Ground state of 13 particles with the Yukawa repulsion exp(−r)/r on a sphere under gravity

13 identical classical particles lie on the sphere ρ² + z² = 1, each with the energy U = 2(1 + z) (ρ is the distance from the z axis). Each of the 78 pairs adds v = exp(−r)/r, with r the straight-line distance. Enclose the lowest energy E₀ over all configurations.

Bounds are rounded outwards (lower ones down, upper ones up). Gaps come from the printed bounds.

The tangent in r² at r = 1.47 gives v ≥ 0.34958 − 0.089393r² (rounded outwards). All points lie in a ball of squared radius 1, so Σ_pairs r² ≤ 169, while U ≥ 0, and E₀ ≥ 12.1.

The best of 600 numerical descents (point group C6v), with its particles grouped by place on the meridian, and with distances and energies from the unrounded positions:
particles | ρ | z | azimuths φ (°) | nearest r | ΣU | Σv within
6 | 0.998 | 0.061 | 0 60 120 180 240 300 | 0.896 | 12.73221 | 3.03566
6 | 0.74 | −0.673 | 30 90 150 210 270 330 | 0.74 | 3.92882 | 5.62913
1 | 0 | −1 | – | 0.809 | 0 | 0
Pairs between rows add 8.47839 (1 with 2), 0.95969 (1 with 3), 3.30115 (2 with 3). The total, verified and rounded up, gives E₀ ≤ 38.066.

Let K(x, x′) = Σ_m K_m(s, s′) cos m(φ − φ′), s being the place on the meridian. If each K_m is a positive semidefinite form in a few functions of s, then Σ_ij K, with i = j included, is a sum of squares. Subtracting it and sharing the one-body terms among the pairs gives E₀ ≥ 78 min [v − 2K(x, x′) + W(x) + W(x′)] with W = [U − K(x, x)]/12. With functions adapted to the trial configuration above, a semidefinite program picks K at sampled positions, and the minimum is then bounded rigorously on small cells that cover all positions. Its dual, the relaxed optimum, is a pair distribution that no configuration need have. The table gives its (uncertified) particle count and mean z in zones cut midway between the rows above. Gaps are relative to 13a|v′(a)| = 12.9, with a = 0.809 the median nearest distance.
functions for m = 0, 1, … | relaxed optimum | lower bound | gap | seconds
4 1 1 | 4.1 at 0.08, 8.87 at −0.76, 0.03 at −0.99 | 30.75 | 57% | 6.5
5 3 2 1 | 6.85 at −0.07, 5.96 at −0.77, 0.19 at −0.96 | 36.50 | 12% | 6.1
7 4 3 3 2 1 | 5.77 at 0.04, 6.13 at −0.65, 1.1 at −0.94 | 37.614 | 3.5% | 6.9
9 7 6 5 4 3 2 1 | 6 at 0.06, 5.93 at −0.66, 1.07 at −0.99 | 38.036 | 0.23% | 13
12 10 9 8 7 6 5 4 3 2 1 | 6.03 at 0.06, 5.95 at −0.67, 1.02 at −0.99 | 38.048 | 0.14% | 18

A harmonic costs nothing on a thin ring where its own sum vanishes. On the trial's first row of 6, the unrounded angles give Σ_ij cos m(φ − φ′) = 0, 0, 0, 0, 0, 36, 0, 0, 0, 0 for m = 1 to 10. Most of the best kernel's gap of 0.018 is lost in passing from sampled positions to whole cells.

The number n of particles with z > cos(7π/8) ≈ −0.924 is 12 in the trial and 11.98 in the best kernel's relaxed optimum. Once n is fixed, pairs with two, one or no particles there can have separate minima. For n = 12 a new kernel gives 66 × 0.487886 + 12 × 0.487781 ≥ 38.053. One more kernel is made for n = 0 to 11 together and one for n = 13 (71 s in all), and each n takes the best bound from any kernel, the earlier ones included:
n | E, at least
0 to 9 | 38.148
10 | 38.115
11 | 38.079
12 | 38.053
13 | 38.055
Bounds above 38.066 rule out all but n = 12 and 13 for a ground state. In all, 38.053 ≤ E₀ ≤ 38.066, a gap of 0.10% against the tangent's 201%.